Necessary and sufficient conditions for the well e^(−r) + 30e^(−4r) to bind

In the continuum in three dimensions, H = −∇² − g v(r) (ħ = 1, mass ½), with v(r) = e^(−r) + 30e^(−4r). For angular momenta ℓ = 0, 1, 2, 3, 4, 5 and 8, bound the coupling at which the first bound state appears.

Bounds and their coefficients are rounded outwards (lower bounds down, sufficient couplings up). The table of lower bounds and the errors come from the printed numbers.

With t = ln r and λ = ℓ + ½, a sector binds exactly when some w(t), which stands for √r times the radial function, has ∫(w′² + λ²w²) dt < g∫q w² dt, where q = r²v. Hölder's inequality and the sharp Sobolev inequality on the line then require g^p I(p) ≥ C(2λ)^(2p−1), with I(p) = ∫q^p dt and C = p^p Γ(p)²/((p − 1)^(p−1) Γ(2p)) (Glaser–Martin–Grosse–Thirring). p = 1 is Bargmann's condition.

I(1) = ∫ [r e^(−r) + 30r e^(−4r)] dr = 1 + 15/8 = 23/8 = 2.875, so g ≥ 16λ/23
I(5/4) = ∫ r^(3/2) (e^(−r) + 30e^(−4r))^(5/4) dr ≈ 2.64294, so g ≥ 1.1849λ^(6/5)
I(3/2) = ∫ r²(e^(−r) + 30e^(−4r))^(3/2) dr ≈ 2.47908, so g ≥ 1.3941λ^(4/3)
I(2) = ∫ [r³e^(−2r) + 60r³e^(−5r) + 900r³e^(−8r)] dr = 3/8 + 72/125 + 675/512 = 145239/64000 ≈ 2.26936, so g ≥ 1.5330λ^(3/2)
I(3) = ∫ [r⁵e^(−3r) + 90r⁵e^(−6r) + 2700r⁵e^(−9r) + 27000r⁵e^(−12r)] dr = 40/243 + 25/108 + 4000/6561 + 625/576 = 877945/419904 ≈ 2.09082, so g ≥ 1.5100λ^(5/3)
I(4) = ∫ [r⁷e^(−4r) + 120r⁷e^(−7r) + 5400r⁷e^(−10r) + 108000r⁷e^(−13r) + 810000r⁷e^(−16r)] dr ≈ 2.07176, so g ≥ 1.4302λ^(7/4)
I(6) = ∫ [r¹¹e^(−6r) + 180r¹¹e^(−9r) + 13500r¹¹e^(−12r) + 540000r¹¹e^(−15r) + 12150000r¹¹e^(−18r) + 145800000r¹¹e^(−21r) + 729000000r¹¹e^(−24r)] dr ≈ 2.27758, so g ≥ 1.3007λ^(11/6)
p → ∞ is Hardy's bound. q peaks at r ≈ 0.565, where dq/dr = −r(r − 2)e^(−r) − 60r(2r − 1)e^(−4r) vanishes, and q ≤ 1.1808 gives g ≥ 625λ²/738.

The resulting lower bounds on g are:
ℓ | p = 1 | 5/4 | 3/2 | 2 | 3 | 4 | 6 | ∞
0 | 0.347 | 0.515 | 0.5532 | 0.541 | 0.475 | 0.425 | 0.364 | 0.211
1 | 1.04 | 1.92 | 2.39 | 2.81 | 2.9679 | 2.907 | 2.73 | 1.90
2 | 1.73 | 3.55 | 4.73 | 6.05 | 6.95 | 7.108 | 6.97 | 5.29
3 | 2.43 | 5.32 | 7.40 | 10.0 | 12.18 | 12.80 | 12.931 | 10.3
4 | 3.13 | 7.20 | 10.3 | 14.6 | 18.5 | 19.88 | 20.499 | 17.1
5 | 3.82 | 9.16 | 13.5 | 19.7 | 25.8 | 28.2 | 29.61 | 25.6
8 | 5.91 | 15.4 | 24.1 | 37.9 | 53.4 | 60.5 | 65.7 | 61.1

As v never rises, the s wave also needs √g ∫√v dr ≥ π/2 (Calogero–Cohn), and ∫√v dr ≈ 3.84070 gives g ≥ 0.167. Martin's s-wave condition is g² ∫v dr ∫r²v dr ≥ 1. Here ∫v dr = 1 + 15/2 = 17/2 = 8.5 and ∫r²v dr = 2 + 15/16 = 47/16 = 2.9375, so g ≥ 0.200.

Any trial w gives a sufficient coupling, the left side's integral over the right's. Calogero's has a kink at r = R, and the Sobolev optimizers are smooth.
ℓ = 0: √min(r/R, R/r) with R = 0.59 gives 1/1.4870, or 0.673. √sech(ln(r/0.61)) gives (3π/8)/2.10212, or 0.5605.
ℓ = 1: min(r/R, R/r)^(3/2) with R = 0.57 gives 3/0.69902, or 4.30. sech²(3 ln(r/0.59)/4) gives (24/5)/1.61099, or 2.9796.
ℓ = 2: min(r/R, R/r)^(5/2) with R = 0.56 gives 5/0.44780, or 11.17. sech³(5 ln(r/0.58)/6) gives (64/7)/1.28279, or 7.1274.
ℓ = 3: min(r/R, R/r)^(7/2) with R = 0.56 gives 7/0.32750, or 21.4. sech⁵(7 ln(r/0.57)/10) gives (512/33)/1.19301, or 13.006.
ℓ = 4: min(r/R, R/r)^(9/2) with R = 0.55 gives 9/0.25741, or 35.0. sech⁵(9 ln(r/0.57)/10) gives (1536/77)/0.971922, or 20.5244.
ℓ = 5: min(r/R, R/r)^(11/2) with R = 0.58 gives 11/0.21183, or 52.0. sech⁵(11 ln(r/0.56)/10) gives (512/21)/0.817050, or 29.841.
ℓ = 8: min(r/R, R/r)^(17/2) with R = 0.58 gives 17/0.13807, or 123.2. sech⁸(17 ln(r/0.56)/16) gives (32768/715)/0.676788, or 67.716.

A validated node count gives the true thresholds, and relative errors are measured from the middle of its interval. The table has them for the better upper bound and for the best finite p above. Its last columns share out the latter's loss, unless that is negligible, between the two inequalities, in the true state (uncertified).
ℓ | between | upper bound's error | p | its error | Hölder's share | Sobolev's
0 | 0.55813 and 0.55814 | 0.42% | 3/2 | 0.88% | 69% | 31%
1 | 2.97699 and 2.97700 | 0.088% | 3 | 0.31% | 80% | 20%
2 | 7.12380 and 7.12381 | 0.050% | 4 | 0.22% | 81% | 19%
3 | 12.9740 and 12.9741 | 0.25% | 6 | 0.33% | 61% | 39%
4 | 20.51908 and 20.51909 | 0.026% | 6 | 0.098% | 82% | 18%
5 | 29.7569 and 29.7570 | 0.28% | 6 | 0.49% | 63% | 37%
8 | 67.6276 and 67.6277 | 0.13% | 6 | 2.9% | 57% | 43%